Two-sided bounds on the three lowest P° levels of charges −3, −1, +4 with masses 1, 1, ∞

Particles 1, 2 and 3 have charges −3, −1, +4 and masses 1, 1, ∞, and move in continuous space. With ħ = 1,
H = p₁²/2 + p₂²/2 − 12/r₁ − 4/r₂ + 3/r₁₂,
where r₁ and r₂ are measured from particle 3.
The P° sector has L = 1 and odd parity. Its continuum starts at E∞ = −72, the 1s energy of the pair (1, 3). Enclose its lowest levels E₁ ≤ E₂ ≤ E₃, relative to the binding energies Bₖ = E∞ − Eₖ.

Bounds and the final ranges are rounded outwards (lower ends down, upper ends up). Gaps, shortfalls and percentages in the text come from the printed numbers, unless stated otherwise.

Dropping the repulsion. Removing the positive term 3/r₁₂ lowers every level and leaves the hydrogenic energies −72/n₁² − 8/n₂², of which those with both particles above 1s lie in the continuum. So E₁ ≥ −74.00000 (1s2p), E₂ ≥ −72.88889 (1s3p), E₃ ≥ −72.50000 (1s4p) and E₄ ≥ −72.32000 (1s5p). Particle 1's orbital is named first. The radial functions begin 1s ∝ exp(−12r₁), 2p ∝ r₂ exp(−2r₂), 3p ∝ r₂(1 − (2/3)r₂) exp(−(4/3)r₂), 4p ∝ r₂(1 − r₂ + 0.2r₂²) exp(−r₂) and 5p ∝ r₂(1 − 1.2r₂ + 0.384r₂² − 0.0341r₂³) exp(−0.8r₂).

Bazley's projection. Part of the repulsion can be put back: summed over the lowest j of these states, Cauchy–Schwarz gives 1/r₁₂ ≥ Σ |m⟩(D⁻¹)ₘₙ⟨n| with Dₘₙ = ⟨m|r₁₂|n⟩. For 1s2p, 1s3p, 1s4p and 1s5p,
D ≈ [1.26, −0.441, −0.184, −0.111; −0.441, 3.13, −0.939, −0.384; −0.184, −0.939, 5.75, −1.59; −0.111, −0.384, −1.59, 9.13],
3D⁻¹ ≈ [2.56, 0.422, 0.173, 0.0790; 0.422, 1.09, 0.217, 0.0889; 0.173, 0.217, 0.594, 0.115; 0.0790, 0.0889, 0.115, 0.353],
whose diagonal keeps 85%, 82%, 79% and 74% of their mean repulsions 3.00, 1.33, 0.749 and 0.480. Adding such a matrix, unrounded, to the j energies and diagonalizing gives the bounds below, for some of the j tried. States left out keep their energies, and are named in brackets where they set a bound.
j | up to | E₁ ≥ | E₂ ≥ | E₃ ≥ | E₄ ≥
1 | 1s2p | −72.88889 (1s3p) | −72.50000 (1s4p) | −72.32000 (1s5p) | −72.22223 (1s6p)
2 | 1s3p | −72.50000 (1s4p) | −72.32000 (1s5p) | −72.22223 (1s6p) | −72.16327 (1s7p)
3 | 1s4p | −72.32000 (1s5p) | −72.22223 (1s6p) | −72.16327 (1s7p) | −72.12500 (1s8p)
4 | 1s5p | −72.22223 (1s6p) | −72.16327 (1s7p) | −72.12608 | −72.12500 (1s8p)
5 | 1s6p | −72.16327 (1s7p) | −72.12609 | −72.12500 (1s8p) | −72.09877 (1s9p)
13 | 1s14p | −72.12609 | −72.05589 | −72.03556 (1s15p) | −72.03140
14 | 1s15p | −72.12609 | −72.05589 | −72.03140 | −72.03125 (1s16p)
16 | 1s17p | −72.12609 | −72.05589 | −72.03140 | −72.02470 (1s18p)
17 | 1s18p | −72.12609 | −72.05589 | −72.03140 | −72.02217 (1s19p)
18 | 1s19p | −72.12609 | −72.05589 | −72.03140 | −72.02008
21 | 1s22p | −72.12609 | −72.05589 | −72.03140 | −72.02008

Temple and Lehmann. Take the bound on E₄, rounded down, as ρ = −72.0201. No level lies between E₃ and ρ, so (H − E₃)(H + 72.0201) ≥ 0. Any ψ with ⟨H⟩ < −72.0201 and variance σ² then gives E₃ ≥ ⟨H⟩ − σ²/(−72.0201 − ⟨H⟩). Temple's bound uses the third Rayleigh–Ritz function, and Lehmann's the function that maximizes the right-hand side, among
ψ = [w₂P(Ω) + w₁P(Ω − 2)] exp(−12r₁ − 0.18r₂) + [w₂P(Ω − 2) + w₁P(Ω − 3)] exp(−12r₁ − 1.5r₂) + [w₂P(Ω − 1) + w₁P(Ω − 2)] exp(−14r₁ − 14r₂),
where wⱼ = xⱼ + iyⱼ, and each P(n) is any polynomial of degree n in r₁, r₂, r₁₂ (absent for n < 0). For φ = w₂ exp(−12r₁ − 0.18r₂), with θᵢ the angle at particle i,
Hφ/φ ≈ −72.0162 − 3.64/r₂ + 3/r₁₂,
[H, r₁₂]φ/φ ≈ −3/r₁₂ + 12 cos θ₁ + 0.18 cos θ₂ + w₁/(w₂r₁₂),
so a factor 1 + 1.5r₁₂ cancels φ's pole at r₁₂ = 0. The table gives the Ritz upper bound, that function's variance, the two lower bounds, and the gap from Lehmann to Ritz.
Ω | terms | Ritz | σ² | Temple | Lehmann | gap/B₃ | seconds
1 | 5 | −0.058 | 1730 | – | – | – | 0.01
2 | 17 | −72.0273 | 5.42e-4 | −72.103 | −72.0340 | 0.21 | 0.02
3 | 43 | −72.0302 | 0.00135 | −72.17 | −72.0317 | 0.048 | 0.06
4 | 89 | −72.03112 | 5.78e-4 | −72.084 | −72.03154 | 0.013 | 0.2
5 | 161 | −72.03124 | 6.81e-5 | −72.0374 | −72.03141 | 0.0054 | 0.6
6 | 265 | −72.0312549 | 6.53e-6 | −72.03185 | −72.031300 | 0.0014 | 2
Up to Ω = 1 the Ritz value exceeds −72.0201, so no lower bound is given. Interval arithmetic certifies −72.031300 ≤ E₃ ≤ −72.0312549, and the upper bound gives the scale B₃ ≈ 0.03125.

A certificate of 10 terms:
ψ = (1 − 1.08r₂ + 0.176r₂² + 0.0000347r₁₂² − 0.00652r₂³ − 0.00000132r₁₂³) w₂ exp(−12r₁ − 0.18r₂) + (−2.09 − 2.77r₂ − 0.153r₁₂) w₂ exp(−12r₁ − 1.5r₂) + (−49.7r₂r₁₂) w₂ exp(−14r₁ − 14r₂)
has ⟨H⟩ ≈ −72.024098 and σ² ≈ 3.032e-5. Subtracting 3.032e-5/0.003998 gives E₃ ≥ −72.03169, which is 0.014 B₃ short of the upper bound. Refitting without each term in turn, with unrounded coefficients, multiplies the shortfall by 1.0, 1.3, 2.2, 1.0, 4.3, 1.0, 1.2, 1.1, 1.0, 1.0. With so few terms the bound is still weaker than Bazley's −72.03140.

Where the slack in E₃ is. By quadrature, each range of the larger distance holds these shares of the Ritz function's probability and variance:
max(r₁, r₂) | probability at Ω = 4 | σ² at Ω = 2 | σ² at Ω = 4
below 0.04 | < 0.1% | 2.3% | 10.9%
0.04 to 1 | 0.1% | 77.8% | 82.1%
1 to 20 | 24.5% | 18.1% | 6.7%
20 to 60 | 75.3% | 1.7% | 0.2%
above 60 | 0.1% | 0.1% | 0.1%

Level 2. The lower bound on E₃ now serves as ρ = −72.0313, with
ψ = [w₂P(Ω) + w₁P(Ω − 2)] exp(−12r₁ − 0.24r₂) + [w₂P(Ω − 2) + w₁P(Ω − 3)] exp(−12r₁ − 1.7r₂) + [w₂P(Ω − 1) + w₁P(Ω − 2)] exp(−14r₁ − 14r₂). Its first term has Hφ/φ ≈ −72.0288 − 3.52/r₂ + 3/r₁₂.
Ω | terms | Ritz | σ² | Temple | Lehmann | gap/B₂ | seconds
1 | 5 | −72.049 | 3.44e-4 | −72.069 | −72.063 | 0.25 | 0.01
2 | 17 | −72.0542 | 0.00124 | −72.109 | −72.0567 | 0.045 | 0.02
3 | 43 | −72.05543 | 6.48e-4 | −72.083 | −72.05595 | 0.0094 | 0.07
4 | 89 | −72.05556 | 1.147e-4 | −72.0603 | −72.05569 | 0.0023 | 0.2
5 | 161 | −72.055567 | 1.43e-5 | −72.05616 | −72.055643 | 0.0014 | 0.7
6 | 265 | −72.0555679 | 1.98e-6 | −72.055650 | −72.055592 | 4.3e-4 | 3
At Ω = 2, by the unrounded values, Lehmann gives up about 0.014 in ⟨H⟩ to cut σ² from 0.00124 to 1.48e-4. So −72.055592 ≤ E₂ ≤ −72.0555679, and the upper bound gives the scale B₂ ≈ 0.05557.

A certificate of 9 terms:
ψ = (1 − 0.59r₂ − 0.0014r₁₂ + 0.045r₂² + 0.00015r₂r₁₂ + 0.0012r₂³ − 0.0000000039r₁r₂²) w₂ exp(−12r₁ − 0.24r₂) + (−0.81 − 1.3r₂) w₂ exp(−12r₁ − 1.7r₂)
has ⟨H⟩ ≈ −72.039094 and σ² ≈ 1.319e-4. Subtracting 1.319e-4/0.007794 gives E₂ ≥ −72.05602, which is 0.0081 B₂ short of the upper bound. Refitted without each term in turn, the shortfall grows by factors of 1.3, 2.3, 1.1, 2.1, 1.1, 1.8, 1.0, 1.4, 1.3. With so few terms the bound is still weaker than Bazley's −72.05589.

What mattered for E₂. With the space at Ω = 4 restricted in one way at a time, the unrounded bounds lie this far from the unrounded Ritz value at Ω = 6, in units of B₂:
restriction | terms | Ritz above | Lehmann below
full space | 89 | 1.2e-4 | 0.0021
without exp(−12r₁ − 1.7r₂) | 75 | 4.4e-4 | 0.0030
without exp(−14r₁ − 14r₂) | 59 | 1.4e-4 | 0.0022
no r₁₂ in P | 46 | 2.4e-4 | 0.0032
even powers of r₁₂ in P | 59 | 1.5e-4 | 0.0024
P linear in r₁₂ | 72 | 1.2e-4 | 0.0021
P quadratic in r₁₂ | 84 | 1.2e-4 | 0.0021
only the factor w₂ | 65 | 1.2e-4 | 0.0021
exact cusps for each factor and exponential | 51 | 0.054 | 0.0046

Level 1. The lower bound on E₂, rounded down, now serves as ρ = −72.0556, with
ψ = [w₂P(Ω) + w₁P(Ω − 2)] exp(−12r₁ − r₂) + [w₂P(Ω − 2) + w₁P(Ω − 3)] exp(−12r₁ − 3.5r₂) + [w₂P(Ω − 1) + w₁P(Ω − 2)] exp(−14r₁ − 14r₂). Its first term has Hφ/φ ≈ −72.5 − 2/r₂ + 3/r₁₂.
Ω | terms | Ritz | σ² | Temple | Lehmann | gap/B₁ | seconds
0 | 1 | −72.00 | 0.123 | – | – | – | 0.01
1 | 5 | −72.10 | 0.0251 | −72.67 | −72.39 | 2.3 | 0.01
2 | 17 | −72.120 | 0.0228 | −72.48 | −72.155 | 0.28 | 0.03
3 | 43 | −72.1242 | 0.00773 | −72.24 | −72.1294 | 0.042 | 0.08
4 | 89 | −72.12492 | 0.001666 | −72.149 | −72.12536 | 0.0035 | 0.2
5 | 161 | −72.125024 | 2.71e-4 | −72.1290 | −72.125067 | 3.4e-4 | 1
6 | 265 | −72.1250365 | 3.62e-5 | −72.12556 | −72.1250404 | 3.1e-5 | 3
Up to Ω = 0 the Ritz value exceeds −72.0556, so no lower bound is given. At Ω = 2, by the unrounded values, Lehmann gives up about 0.0020 in ⟨H⟩ to cut σ² from 0.0228 to 0.00227. So −72.1250404 ≤ E₁ ≤ −72.1250365, and the upper bound gives the scale B₁ ≈ 0.1250.

A certificate of 8 terms:
ψ = (r₂ − 0.24r₂² − 0.069r₁r₂ + 0.069r₁r₁₂ + 0.066r₂³) w₂ exp(−12r₁ − r₂) + (0.53 + 0.53r₂ + 0.33r₁₂) w₂ exp(−12r₁ − 3.5r₂)
has ⟨H⟩ ≈ −72.1237 and σ² ≈ 7.93e-4. Subtracting 7.93e-4/0.0681 gives E₁ ≥ −72.136, which is 0.088 B₁ short of the upper bound. Refitted without each term in turn, the shortfall grows by factors of 13, 2.8, 1.8, 1.8, 6.3, 3.8, 1.2, 2.4. With so few terms the bound is still weaker than Bazley's −72.12609.

Uncertified moments of three trial functions for E₁, where a cusp is the mean logarithmic slope of ψ at contact:
function | Ritz, Ω = 2 | Lehmann, Ω = 2 | Ritz, Ω = 6
⟨r₁⟩ | 0.1250 | 0.1250 | 0.1250
⟨r₂⟩ | 4.320 | 4.067 | 4.997
⟨r₁₂⟩ | 4.322 | 4.069 | 4.998
⟨1/r₁₂⟩ | 0.2763 | 0.2918 | 0.2502
cusp in r₁ (Kato's value: −12) | −12.00 | −12.00 | −12.00

Bazley's slack. At j = 21, with an eigenvector of about 0.751 1s3p − 0.549 1s4p − 0.338 1s2p + 0.15 1s5p + …, the bound E₁ ≥ −72.12609 falls short of the best upper bound by 0.0084 B₁. By the unrounded bounds, adding the single state 2s2p recovers 0.29% of the shortfall, 2p2s 10%, 2s3p 0.0026%, 2p3s 3.2%, 2p3d 21% and 3s2p 0.032%. These gains needn't add, and these states together recover 33%.

What follows. Far out, particle 2 feels −1/r, so B = 0.5/ν² defines an effective quantum number ν. The last 3 columns show how far each lower bound falls short of the best upper one, divided by that level's scale.
k | Bₖ | ν | no repulsion | Bazley | Lehmann
1 | 0.1250365 to 0.1250404 | 1.99967 to 1.99971 | 15 | 0.0084 | 3.1e-5
2 | 0.0555679 to 0.0555920 | 2.9990 to 2.9997 | 15 | 0.0058 | 4.3e-4
3 | 0.0312549 to 0.0313000 | 3.996 to 4.000 | 15 | 0.0046 | 0.0014